The best order of 7 unequal line charges in a linear harmonic trap

7 classical particles move on the x axis: 3 of kind A (charge q = 1, trap energy 0.5x²) and 4 of kind B (charge q = 2, trap energy 1.5x²). A pair at distance r adds −qq′ ln r. Find the order in the ground state, and enclose its energy E₀.

Bounds, including the cost of other orders, are rounded outwards (lower ones down, upper ones up), and the closest rival's energy down and its slack up. Percentages come from the printed bounds.

Clusters first. Write each trap energy as kx²/2. The k total 15, so Lagrange's identity bounds the trap energy below by Σ_pairs kk′r²/30, and each pair can be minimized alone.
pair | number | energy | best r | minimum
AA | 3 | (1/30)r² − ln r | 3.873 | −0.8540
AB | 12 | (1/10)r² − 2 ln r | 3.162 | −1.3026
BB | 6 | (3/10)r² − 4 ln r | 2.582 | −1.7942
So E₀ ≥ −28.96. The sum of a triple's three such pair energies has the minimum (certified as below) AAA −2.216 (×1), ABA −3.230 (×12), ABB −3.824 (×18), BBB −3.996 (×4). Each pair lies in 5 triples, and dividing the total by 5 gives E₀ ≥ −25.16. The 35 clusters of 4, divided by 10, give −22.42. The 21 clusters of 5, divided by 10, give −20.32.

In a fixed order each pair energy is convex in x′ − x, so it lies above its tangent at trial positions, a constant force qq′/r. The particles then decouple. With G the net force on one from the others, minimizing kx²/2 − Gx gives E ≥ E_trial − Σ (kx − G)²/(2k) for that whole order. Take AABBBBA at −3.6, −2.6, −1.4, −0.3, 0.8, 1.9, 3.4. For each later particle, a row gives the distance, the pair energy and the force on that particle.
A₁ | 1, 0, 1 | 2.2, −1.5769, 0.909 | 3.3, −2.3878, 0.606 | 4.4, −2.9632, 0.455 | 5.5, −3.4095, 0.364 | 7, −1.9459, 0.143
A₂ | 1.2, −0.3646, 1.667 | 2.3, −1.6658, 0.87 | 3.4, −2.4476, 0.588 | 4.5, −3.0082, 0.444 | 6, −1.7918, 0.167
B₃ | 1.1, −0.3812, 3.636 | 2.2, −3.1538, 1.818 | 3.3, −4.7757, 1.212 | 4.8, −3.1372, 0.417
B₄ | 1.1, −0.3812, 3.636 | 2.2, −3.1538, 1.818 | 3.7, −2.6167, 0.541
B₅ | 1.1, −0.3812, 3.636 | 2.6, −1.911, 0.769
B₆ | 1.5, −0.8109, 1.333
particle | G | kx | slack
A₁ | −3.477 | −3.6 | 0.0076
A₂ | −2.736 | −2.6 | 0.0092
B₃ | −4.507 | −4.2 | 0.016
B₄ | −0.883 | −0.9 | 4.8×10⁻⁵
B₅ | 2.092 | 2.4 | 0.016
B₆ | 6.141 | 5.7 | 0.032
A₇ | 3.37 | 3.4 | 0.00045
The rows' pair energies sum to −12.2833 − 9.278 − 11.4479 − 6.1517 − 2.2922 − 0.8109, and the trap adds 25.0900. The minimum for AABBBBA is therefore in [−17.256, −17.174].

trial for AABBBBA | lower | upper | gap/(Σ_pairs qq′)
equal spacing 1.2 from −3.9, matched to the equilibrium | −17.70 | −16.89 | 1.6%
equilibrium rounded to 0.1 | −17.256 | −17.174 | 0.16%
equilibrium rounded to 0.01 | −17.19841 | −17.19786 | 0.0011%
equilibrium rounded to 0.001 | −17.1980296 | −17.1980219 | 1.5×10⁻⁵%
Here Σ_pairs qq′ = 51. Measured from the final upper bound, the cluster bounds leave 23%, 16%, 10% and 6.1%.

The closest rival, ABABBBA, taken at −3.5, −2, −1.2, −0.3, 0.8, 2, 3.4, has the unbalanced forces 0.1332, −0.3185, 0.0702, 0.1841, 0.0275, −0.3675, 0.071, so it can't go below its energy less its slack, −15.892 − 0.060 = −15.952. Certifying all 19 orders (up to reflection) at their equilibria, in interval arithmetic, took 0.02 s. The table has the lowest 14 and the highest two.
rank | order | spacings | E, at least
1 | AABBBBA | 0.94, 1.20, 1.13, 1.09, 1.17, 1.46 | −17.1980239
2 | ABABBBA | 1.43, 0.83, 0.91, 1.08, 1.16, 1.46 | −15.91
3 | AAABBBB | 0.89, 0.78, 1.05, 1.10, 1.10, 1.22 | −15.61
4 | ABBABBA | 1.45, 1.15, 0.83, 0.83, 1.15, 1.45 | −15.56
5 | AABBBAB | 0.94, 1.20, 1.12, 1.09, 0.97, 0.84 | −15.33
6 | AABABBB | 0.93, 1.18, 0.83, 0.87, 1.09, 1.21 | −14.75
7 | AABBABB | 0.93, 1.19, 1.11, 0.85, 0.81, 1.20 | −14.69
8 | ABABBAB | 1.43, 0.83, 0.91, 1.08, 0.96, 0.84 | −14.04
9 | ABBBAAB | 1.45, 1.16, 1.08, 0.90, 0.65, 0.81 | −14.01
10 | ABBABAB | 1.45, 1.15, 0.82, 0.82, 0.95, 0.83 | −13.68
11 | ABAABBB | 1.41, 0.80, 0.63, 0.85, 1.08, 1.21 | −13.43
12 | ABABABB | 1.42, 0.82, 0.90, 0.84, 0.81, 1.19 | −13.38
13 | ABBAABB | 1.45, 1.14, 0.81, 0.61, 0.79, 1.18 | −13.00
14 | BAABBAB | 0.81, 0.65, 0.90, 1.08, 0.96, 0.84 | −12.13
18 | BABAABB | 0.83, 0.95, 0.81, 0.60, 0.79, 1.18 | −11.10
19 | BBAAABB | 1.18, 0.78, 0.59, 0.59, 0.78, 1.18 | −10.40
The first equilibrium's energy is at most −17.1980238. So −17.1980239 ≤ E₀ ≤ −17.1980238, and the ground state is AABBBBA. Any inequivalent order costs at least 1.2 more, about 2.4% of Σ_pairs qq′.